Which solvable potential comes closest to a sum of two powers?

In the continuum in three dimensions, H = −∇² + V(r) (ħ = 1, mass ½), with V(r) = r − 1/√r. With n radial nodes, bound the levels (n = 0, ℓ = 3), (n = 1, ℓ = 2), (n = 2, ℓ = 1) and (n = 0, ℓ = 4) by pointwise comparison with solvable potentials. Errors, in brackets, are relative to the kinetic energy.

Bounds are rounded outwards (lower ones down, upper ones up). Errors and the gap come from the printed numbers.

Let U be V plus the centrifugal term. If U − W ≥ c everywhere, min–max puts each level above c plus W's level, and U − W ≤ c puts it below. Each c is proved in interval arithmetic, for rounded parameters. Only some of the forms tried are listed. On each side the last is the best, leaving aside any that barely improves on a simpler one. Errors are measured from the middle of the node count's interval.

For n = 0, ℓ = 3, U = r − 1/√r + 12/r², and a validated node count gives 4.4876 < E < 4.4877, with a kinetic energy near 1.78.
- The Coulomb form, W = s(s − 1)/r² − b/r, has the level −b²/(2n + 2s)². With s = 4 and b = 10.4: W = 12/r² − 10.4/r and U − W ≥ 5.886, tightest at r ≈ 3.1. Adding −(10.4/8)² ≈ −1.690 gives E ≥ 4.19 (17%).
- The Pöschl–Teller form, W = α²s(s − 1)/sinh²(αr) − α²b(b + 1) sech²(αr), has the level −α²(b − s − 2n)² if b > s + 2n. With α = 0.17, s = 3.73 and b = 15.8: W = 0.29428581/sinh²(0.17r) − 7.671216 sech²(0.17r) and U − W ≥ 8.6874, tightest at r ≈ 2.2. Adding −(0.17·12.07)² ≈ −4.2103 gives E ≥ 4.477 (0.60%).
- From below, the search found no gain from moving s away from 4 in the Coulomb form.
- The oscillator form, W = s(s − 1)/r² + b²r², has the level b(4n + 2s + 1). With s = 4 and b = 0.401: W = 12/r² + 0.160801r² and U − W ≤ 1, tightest at r ≈ 3.4. Adding 0.401·9 ≈ 3.609 gives E ≤ 4.61 (6.9%).
- The trigonometric Rosen–Morse form, W = s(s − 1)α²/sin²(αr) − bα cot(αr), has the level −b²/(2n + 2s)² + α²(n + s)² inside a wall at π/α. With α = 0.31, s = 5.01 and b = 10.7: W = 1.93065861/sin²(0.31r) − 3.317 cot(0.31r) and U − W ≤ 3.2325, tightest at r ≈ 2.3 and 4.0. Adding 1.5531² − (10.7/10.02)² ≈ 1.2718 gives E ≤ 4.505 (0.97%).
- From above, the search found no gain from moving s away from 4 in the oscillator form.
The gap is 1.6%. This is how far the two best curves lie from U:
r | 1.7 | 2.4 | 3.2 | 4.2 | 5.2
probability inside r | 2% | 15% | 49% | 86% | 98%
Pöschl–Teller, below | 0.0354 | 0.0011 | 0.0075 | 0.0034 | 0.0471
trigonometric Rosen–Morse, above | 0.0794 | 0.0004 | 0.0072 | 0.0036 | 0.0979

For n = 1, ℓ = 2, U = r − 1/√r + 6/r², and a validated node count gives 5.0691 < E < 5.0692, with a kinetic energy near 1.97.
- Coulomb, with s = 3 and b = 10.4: W = 6/r² − 10.4/r and U − W ≥ 5.886, tightest at r ≈ 3.1. Adding −(10.4/8)² ≈ −1.690 gives E ≥ 4.19 (45%).
- Pöschl–Teller, with α = 0.17, s = 2.75 and b = 16.3: W = 0.13908125/sinh²(0.17r) − 8.149511 sech²(0.17r) and U − W ≥ 8.8937, tightest at r ≈ 1.6 and 4.8. Adding −(0.17·11.55)² ≈ −3.8553 gives E ≥ 5.038 (1.6%).
- Oscillator, with s = 3 and b = 0.371: W = 6/r² + 0.137641r² and U − W ≤ 1.301, tightest at r ≈ 3.9. Adding 0.371·11 ≈ 4.081 gives E ≤ 5.39 (16%).
- Trigonometric Rosen–Morse, with α = 0.32, s = 4 and b = 9.56: W = 1.2288/sin²(0.32r) − 3.0592 cot(0.32r) and U − W ≤ 3.4808, tightest at r ≈ 1.7 and 4.7. Adding 1.6² − (9.56/10)² ≈ 1.6461 gives E ≤ 5.127 (2.9%).

For n = 2, ℓ = 1, U = r − 1/√r + 2/r², and a validated node count gives 5.6473 < E < 5.6474, with a kinetic energy near 2.16.
- Coulomb, with s = 2 and b = 10.4: W = 2/r² − 10.4/r and U − W ≥ 5.886, tightest at r ≈ 3.1. Adding −(10.4/8)² ≈ −1.690 gives E ≥ 4.19 (67%).
- Pöschl–Teller, with α = 0.17, s = 1.76 and b = 16.9: W = 0.03865664/sinh²(0.17r) − 8.742539 sech²(0.17r) and U − W ≥ 9.1477, tightest at r ≈ 1.2 and 5.3. Adding −(0.17·11.14)² ≈ −3.5865 gives E ≥ 5.561 (4.0%).
- Oscillator, with s = 2 and b = 0.351: W = 2/r² + 0.123201r² and U − W ≤ 1.54, tightest at r ≈ 4.3. Adding 0.351·13 ≈ 4.563 gives E ≤ 6.11 (21%).
- Trigonometric Rosen–Morse, with α = 0.34, s = 2.93 and b = 7.76: W = 0.65370644/sin²(0.34r) − 2.6384 cot(0.34r) and U − W ≤ 3.63, tightest at r ≈ 1.2 and 5.2. Adding 1.6762² − (7.76/9.86)² ≈ 2.1902 gives E ≤ 5.83 (8.5%).

For n = 0, ℓ = 4, U = r − 1/√r + 20/r², and a validated node count gives 5.27187 < E < 5.27188, with a kinetic energy near 2.02.
- Coulomb, with s = 5 and b = 13.8: W = 20/r² − 13.8/r and U − W ≥ 6.906, tightest at r ≈ 3.6. Adding −(13.8/10)² ≈ −1.904 gives E ≥ 5.00 (13%).
- Pöschl–Teller, with α = 0.15, s = 4.69 and b = 19: W = 0.38938725/sinh²(0.15r) − 8.55 sech²(0.15r) and U − W ≥ 9.87161, tightest at r ≈ 4.4. Adding −(0.15·14.31)² ≈ −4.60746 gives E ≥ 5.2641 (0.38%).
- Oscillator, with s = 5 and b = 0.371: W = 20/r² + 0.137641r² and U − W ≤ 1.301, tightest at r ≈ 3.9. Adding 0.371·11 ≈ 4.081 gives E ≤ 5.39 (5.8%).
- Trigonometric Rosen–Morse, with α = 0.26, s = 6.35 and b = 15.1: W = 2.296541/sin²(0.26r) − 3.926 cot(0.26r) and U − W ≤ 3.9717, tightest at r ≈ 2.9 and 4.7. Adding 1.651² − (15.1/12.7)² ≈ 1.3121 gives E ≤ 5.284 (0.60%).

By these comparisons, the step from (n = 0, ℓ = 3) up to (n = 1, ℓ = 2) is between 0.53 and 0.65, which proves their order.